Do 6dπ and 6gφ cross in CH⁶⁺?

An electron in ℝ³ has H = −½Δ − 6/r_A − 1/r_B in atomic units, with A and B fixed R apart. In ξ = (r_A+r_B)/R and η = (r_B−r_A)/R, the level 6dπ has axial angular momentum m = 1, 3 nodes in ξ and one node in η, and 6gφ has m = 3, one node in ξ and one node in η (the names are those of the united atom). Are their energies E(R) ever equal?

Bounds are rounded outwards (lower ones down, upper ones up). The column "apart by at least" and the percentage come from the printed bounds.

6dπ starts from charge 7's 6d as −49/72 − 0.01296R². 5pπ and 6dπ never cross, so at large R they end at −18/25 (n = 5 on A) and −1/2 (n = 6 on A), 6dπ with parabolic numbers n₁ = 3, n₂ = 1. There it is about −1/2 − 1/R + 3/R².
6gφ starts from charge 7's 6g as −49/72 + 0.001375R². 5fφ and 6gφ never cross, so at large R they end at −18/25 (n = 5 on A) and −1/2 (n = 6 on A), 6gφ with parabolic numbers n₁ = 1, n₂ = 1. There it is about −1/2 − 1/R.
These series put 6dπ lower at small R and 6gφ lower at large R.

With E = −2p²/R², 2r_Ar_B(H−E) is the sum of X = −∂(ξ²−1)∂ + m²/(ξ²−1) + p²(ξ²−1) − 7Rξ on ξ > 1 and Y = −∂(1−η²)∂ + m²/(1−η²) + p²(1−η²) − 5Rη on |η| < 1. 6dπ pairs X's fourth eigenvalue α with Y's second β, and 6gφ the second with the second. As α + β grows with p and vanishes at the level, a level is above a trial energy exactly when its α + β > 0 there. On Laguerre and Legendre series, X and Y are diagonal plus a sum of squares. Dropping the squares beyond a cut gives exact floors under α and β, and zeroing the coefficients beyond it gives ceilings.
At R = 1 and p = 0.583, 6dπ has α ≤ −6.385 and β ≤ 6.372, so α + β ≤ −0.013; 6gφ has α ≥ −20.16 and β ≥ 20.18, so α + β ≥ 0.02. So 6dπ < −2(0.583/1)² < 6gφ.
At R = 1.5 and p = 0.87, 6dπ has α ≥ −6.59 and β ≥ 6.63, so α + β ≥ 0.04; 6gφ has α ≤ −20.58 and β ≤ 20.42, so α + β ≤ −0.16. So 6gφ < −2(0.87/1.5)² < 6dπ.
Hence they cross between 1 and 1.5. At 1.5, cuts at N Laguerre and L Legendre terms give:
N | L | 6gφ | 6dπ | apart by at least | time
5 | 3 | [−0.710, −0.675] | [−0.994, −0.657] | overlap | 10 ms
6 | 3 | [−0.710, −0.675] | [−0.891, −0.663] | overlap | 10 ms
7 | 5 | [−0.677, −0.676] | [−0.778, −0.671] | overlap | 10 ms
8 | 5 | [−0.677, −0.676] | [−0.719, −0.671] | overlap | 10 ms
10 | 5 | [−0.67683, −0.67679] | [−0.67161, −0.67123] | 0.00518 | 10 ms
10 | 7 | [−0.67681, −0.67680] | [−0.67126, −0.67124] | 0.00554 | 10 ms

Bisecting [1, 1.5], with cuts that enclose each level to 1/30 of their difference before rounding:
R | 6dπ | 6gφ | lower | N, L (each the larger of the two levels')
1.2 | [−0.6773, −0.6772] | [−0.6783, −0.6782] | 6gφ | 11, 6
1.1 | [−0.67891, −0.67890] | [−0.67868, −0.67867] | 6dπ | 12, 6
1.15 | [−0.67811, −0.67810] | [−0.67849, −0.67847] | 6gφ | 11, 6
1.12 | [−0.6785939, −0.6785937] | [−0.6785964, −0.6785962] | 6gφ | 12, 7
1.11 | [−0.67876, −0.67875] | [−0.67864, −0.67863] | 6dπ | 12, 6
1.115 | [−0.678675, −0.678673] | [−0.678616, −0.678615] | 6dπ | 12, 6
1.118 | [−0.678626, −0.678625] | [−0.678605, −0.678603] | 6dπ | 12, 7
A crossing lies in [1.118, 1.12], a range of 0.18%. The product RE falls as R grows, by the virial theorem, so the energy there is between 1.12×(−0.6786)/1.118 ≥ −0.6799 and 1.118×(−0.67862)/1.12 ≤ −0.6774, using long cuts for 6dπ's floor at 1.12 and its ceiling at 1.118.

There, uncertified, 6dπ has kinetic energy 0.661, ⟨ξ⟩ = 4.60 and ⟨η⟩ = −0.01 in its eigenfunctions of X and Y, and 6gφ has 0.674, 7.08 and 0.03, so the slopes differ by 0.013/1.12 ≈ 0.012.

Since RE falls, on a stretch [x, y] the difference 6dπ − 6gφ is at least (y × 6dπ's floor at y − x × 6gφ's ceiling at x)/y:
on [2.909, 3], (2.909×0.664 − 3×0.64)/3 ≥ 0.00385;
on [2.824, 2.909], (2.824×0.665 − 2.909×0.642)/2.909 ≥ 0.00356;
on [2.744, 2.824], (2.744×0.666 − 2.824×0.643)/2.824 ≥ 0.00413;
on [2.669, 2.744], (2.669×0.667 − 2.744×0.645)/2.744 ≥ 0.00376;
on [2.598, 2.669], (2.598×0.667 − 2.669×0.646)/2.669 ≥ 0.00325;
on [2.532, 2.598], (2.532×0.668 − 2.598×0.648)/2.598 ≥ 0.00303;
on [2.469, 2.532], (2.469×0.669 − 2.532×0.649)/2.532 ≥ 0.00335;
on [1.5, 1.508], (1.5×0.6768 − 1.508×0.6711)/1.508 ≥ 0.00210.
With 37 more such stretches, not shown, that excludes a crossing from 1.5 to 3.